Eight particles with springs and Coulomb repulsion: the lowest level of each permutation symmetry

Eight particles of equal mass move in the three-dimensional continuum at zero total momentum, with H = Σpᵢ²/2m + Σv(rᵢⱼ) over 28 pairs and v(r) = r² + 0.5/r. Units are ħ = m = 1. Functions of their positions are sorted by Young diagrams, from the symmetric [8] to the antisymmetric [1,1,1,1,1,1,1,1]. Bound the bottom E of the spectrum for each diagram with at most four rows. Which orderings follow?

Bounds and ranges are rounded outwards (lower ends down, upper ends up). Gaps come from the printed numbers.

Pairs. At zero total momentum H is the sum over pairs of ap² + v with a = 2/8 (Hall–Post), so an even pair is above that operator's lowest even level, and an odd pair above its lowest odd one. These are at least 2.230 and 3.015. On average, even pairs outnumber odd ones by the diagram's content, Σ(column − row).
Stars. H is also half the sum, over each choice of a central particle, of the others moving independently around it in ap² + v with a = 1/7 (Lévy-Leblond). They must fill its levels as if each column of the diagram were one kind of fermion. Let Fₙ be the sum of the lowest n states; labels such as 1p count the levels within a partial wave. A column of length n then contributes [(8 − n)Fₙ + nFₙ₋₁]/2. The lowest states are at or above 1.940 (1s) and 2.472 (1p ×3).
diagram | content | even, odd pairs | pairs: E ≥
[8] | 28 | 28, 0 | 62.44
[7,1] | 20 | 24, 4 | 65.58
[6,2] | 14 | 21, 7 | 67.93
[6,1,1] | 12 | 20, 8 | 68.72
[5,3] | 10 | 19, 9 | 69.50
[5,2,1] | 7 | 17.5, 10.5 | 70.68
[5,1,1,1] | 4 | 16, 12 | 71.86
[4,4] | 8 | 18, 10 | 70.29
[4,3,1] | 4 | 16, 12 | 71.86
[4,2,2] | 2 | 15, 13 | 72.64
[4,2,1,1] | 0 | 14, 14 | 73.43
[3,3,2] | 0 | 14, 14 | 73.43
[3,3,1,1] | −2 | 13, 15 | 74.21
[3,2,2,1] | −4 | 12, 16 | 75.00
[2,2,2,2] | −8 | 10, 18 | 76.57
Stars beat pairs for none of these; for [2,2,2,2] they give 4 F₄ + 4 F₃ ≥ 64.96.

Upper bounds come from one determinant for each column, a product that has exactly that symmetry because the columns fill nested sets of oscillator orbitals, the lowest being exp(−r²/2s), filled in the order x, y, z, xx, xy, xz, yy, …. With Q quanta, their internal kinetic energy is (Q + 10.5)/2s, and their potential energy is a sum of Talmi integrals Iₖ, the means of v in the densities r²ᵏ exp(−r²/2s). As v is convex in r², any tangent α + λr² lies below it, and that solvable problem bounds E from the same side (envelope theory). The gap to the best lower bound is relative to the trial state's kinetic energy.
diagram | Q | ⟨V⟩ | s | E ≤ | envelope: E ≥ | gap
[8] | 0 | 28I₀ | 0.316 | 63.03 | 57.45 | 3.6%
[7,1] | 1 | 24I₀ + 4I₁ | 0.308 | 66.18 | 60.84 | 3.2%
[6,2] | 2 | (83/4)I₀ + (13/2)I₁ + (3/4)I₂ | 0.301 | 69.40 | 64.30 | 7.1%
[6,1,1] | 2 | 20I₀ + 8I₁ | 0.3 | 69.29 | 64.30 | 2.7%
[5,3] | 3 | (73/4)I₀ + (15/2)I₁ + (9/4)I₂ | 0.295 | 72.71 | 67.81 | 14%
[5,2,1] | 3 | 17I₀ + 10I₁ + I₂ | 0.295 | 72.52 | 67.81 | 8.0%
[5,1,1,1] | 3 | 16I₀ + 12I₁ | 0.294 | 72.37 | 67.81 | 2.2%
[4,4] | 4 | (33/2)I₀ + 7I₁ + (9/2)I₂ | 0.29 | 76.10 | 71.37 | 19%
[4,3,1] | 4 | (59/4)I₀ + (21/2)I₁ + (11/4)I₂ | 0.29 | 75.84 | 71.37 | 16%
[4,2,2] | 4 | 14I₀ + 12I₁ + 2I₂ | 0.29 | 75.73 | 71.37 | 12%
[4,2,1,1] | 4 | (53/4)I₀ + (27/2)I₁ + (5/4)I₂ | 0.289 | 75.62 | 71.37 | 8.7%
[3,3,2] | 5 | 12I₀ + 12I₁ + 4I₂ | 0.286 | 79.08 | 74.96 | 15%
[3,3,1,1] | 5 | (45/4)I₀ + (27/2)I₁ + (13/4)I₂ | 0.285 | 78.97 | 74.96 | 15%
[3,2,2,1] | 5 | (21/2)I₀ + 15I₁ + (5/2)I₂ | 0.285 | 78.85 | 74.96 | 14%
[2,2,2,2] | 6 | (31/4)I₀ + (33/2)I₁ + (15/4)I₂ | 0.281 | 82.07 | 78.59 | 12%

What follows. The bounds order 70 of the 105 pairs of diagrams, through chains of these steps: [8] is below [7,1]; [7,1] is below [6,2] and [6,1,1]; [6,2] and [6,1,1] are below [5,3], [5,2,1], [5,1,1,1], [4,4] and [4,3,1]; [5,3] is below [4,2,1,1], [3,3,2], [3,3,1,1] and [3,2,2,1]; [5,2,1] and [5,1,1,1] are below [4,2,2], [4,2,1,1], [3,3,2], [3,3,1,1] and [3,2,2,1]; [4,4], [4,3,1], [4,2,2] and [4,2,1,1] are below [2,2,2,2]. Among them are [6,1,1] < [5,3], [6,1,1] < [4,4] and [5,1,1,1] < [4,2,2], where neither diagram comes from the other by moving boxes downwards. The step from [8] to [7,1] costs between 2.5 and 3.8.